Local-energy lower bounds in the S sector of charges −2, −1, +5 with masses 1, 2, 2

Particles 1, 2 and 3 have charges −2, −1, +5 and masses 1, 2, 2, and move in continuous space. With ħ = 1,
H = p₁²/2 + p₂²/4 + p₃²/4 − 10/r₁ − 5/r₂ + 2/r₁₂,
where r₁ and r₂ are measured from particle 3 and p₃ = −p₁ − p₂.
The S sector has L = 0 and even parity. Its continuum starts at E∞ = −100/3, the 1s energy of the pair (1, 3), whose reduced mass is 2/3. Bound the bottom E₁ of its spectrum from below without knowing any higher level, with gaps relative to the binding energy B = E∞ − E₁.

Bounds and the final range are rounded outwards (lower ends down, upper ends up). Gaps come from the printed numbers.

Barta's inequality. Take φ = exp(−S), which needn't be normalizable. Writing ψ = φf gives ⟨H⟩ = ∫ |φ|² Σᵢ|∇ᵢf|²/(2mᵢ) + ⟨Hφ/φ⟩, so E₁ is at least the infimum of the local energy Hφ/φ = V + Σᵢ(ΔᵢS − |∇ᵢS|²)/(2mᵢ). The poles of the potential V cancel if S's slope in each distance is exactly that pair's reduced mass times its attraction, here (2/3) × 10, 1 × 5 and −(2/3) × 2. That gives S₀ = (20/3)r₁ + 5r₂ − (4/3)r₁₂ and, with θᵢ the angle at particle i,
Hφ/φ = −283/6 + (80/9) cos θ₁ + (10/3) cos θ₂ − (50/3) cos θ₃.
This is least on a straight line, since a stationary triangle would need all three cosines' coefficients to share a strict sign. With particle 1, 2 or 3 in the middle it is −1249/18, −1049/18 or −329/18, so E₁ ≥ −1249/18. Dropping the repulsion and p₃² gives −75, which is worse. From above, 126 Hylleraas terms give E₁ ≤ −39.821, which sets the scale B ≈ 6.488.

Cubic corrections. Take S = S₀ + P/(ℓ² + r₁² + r₂²) with ℓ = 0.4, where the cubic P leaves those slopes unchanged wherever two particles meet. Hφ/φ is concave in P, so the best P solves a convex problem. Its terms were dropped one at a time, always the one least missed on a sample of triangles. The table admits them in the reverse order, and gives the best bound so far:
term added | E₁ ≥ | gap/B
r₁₂² | −1249/18 | 4.6
r₂(r₁² − r₁₂²) | −60.2 | 3.1
r₁³ | −53.8 | 2.2
r₂³ | −52.8 | 2.0
r₁₂³ | −52.7 | 2.0
[r₁r₂(r₁ + r₂ − r₁₂) + r₁₂(r₁² + r₂²)/2] | −52.3 | 1.9
r₁(r₂² − r₁₂²) | −48.94 | 1.4
r₂² | −48.31 | 1.3
r₁² | −47.8 | 1.2
r₁₂(r₁² − r₂²) | −47.68 | 1.2
With all the terms, ℓ = 0.07 gives −51.4, ℓ = 0.2 gives −48.62, ℓ = 0.9 gives −49.9 and ℓ = 2 gives −56.3.

Certificates. Clearing denominators turns Hφ/φ − E into a polynomial of degree 11, and its Bernstein coefficients are checked to be nonnegative on boxes of size and shape that cover all triangles, however large. With P's coefficients rounded, which can cost a little,
P = 0.74r₁₂² − 1.4r₂(r₁² − r₁₂²) proves E₁ ≥ −60.5;
P = 0.75r₁₂² − 1.2r₁³ − 0.88r₂(r₁² − r₁₂²) proves E₁ ≥ −53.8;
P = 0.267r₂² + 0.765r₁₂² − 2.4r₁³ − 2.41r₂³ − 1.39r₁₂³ − 1.61r₁(r₂² − r₁₂²) − 2.23r₂(r₁² − r₁₂²) + 2.26[r₁r₂(r₁ + r₂ − r₁₂) + r₁₂(r₁² + r₂²)/2] proves E₁ ≥ −48.33. On a few triangles, the local energy of S₀ compares as follows with that for the last P, whose three parts use the unrounded slopes:
r₁, r₂, r₁₂ | Hφ/φ for S₀ | S's three slopes | V | terms linear in S | quadratic term | Hφ/φ
0.1, 0.5, 0.4 | −69.4 | 6.54, 2.69, 1.40 | −105.0 | 107.5 | −38.7 | −36.2
0.1, 0.5, 0.6 | −18.3 | 6.61, 2.86, 1.35 | −106.7 | 103.4 | −39.7 | −43.0
0.2, 0.1, 0.1 | −58.3 | 5.56, 5.06, −0.230 | −80.0 | 88.9 | −49.4 | −40.5
0.2, 1, 1 | −44.7 | 6.64, 2.14, 1.32 | −53.0 | 51.9 | −39.7 | −40.8
0.3, 0.4, 0.5 | −39.2 | 5.27, 3.66, 1.37 | −41.8 | 31.8 | −35.3 | −45.3
0.4, 0.5, 0.1 | −69.4 | 5.67, 3.75, −0.501 | −15.0 | 23.9 | −43.9 | −35.0
0.5, 0.2, 0.4 | −50.8 | 4.01, 5.13, 0.994 | −40.0 | 39.6 | −35.5 | −35.9
0.6, 0.8, 1 | −39.2 | 5.06, 3.23, 1.17 | −20.9 | 13.6 | −30.5 | −37.8

What holds the cubic bound down at ℓ = 0.4. The dual optimum (uncertified) is a distribution over the triangles where Hφ/φ is least. Each row merges nearby triangles and shows the heaviest:
weight | r₁, r₂, r₁₂
51% | 0.220, 0.357, 0.482
20% | 0.135, 0.135, ≈ 0 (flat)
11% | infinitely large, as 1.00 : 1.00 : ≈ 0 (flat)
7% | infinitely large, as ≈ 0 : 1.00 : 1.00 (flat)
7% | 0.226, 0.017, 0.209 (flat)
4% | ≈ 0, 0.309, 0.309 (flat)
< 1% | all others

Higher degrees. Take S = S₀ + P/(ℓ² + r₁² + r₂²)ⁿ, with P of degree 2n + 1 and ℓ from a coarse scan:
n | coefficients | ℓ | E₁ ≥ | gap/B | seconds
1 | 10 | 0.4 | −47.68 | 1.2 | 1
2 | 40 | 0.3 | −40.87 | 0.16 | 5
3 | 98 | 0.3 | −39.993 | 0.027 | 30
So −39.993 ≤ E₁ ≤ −39.821. The binding energy lies between 6.487 and 6.660.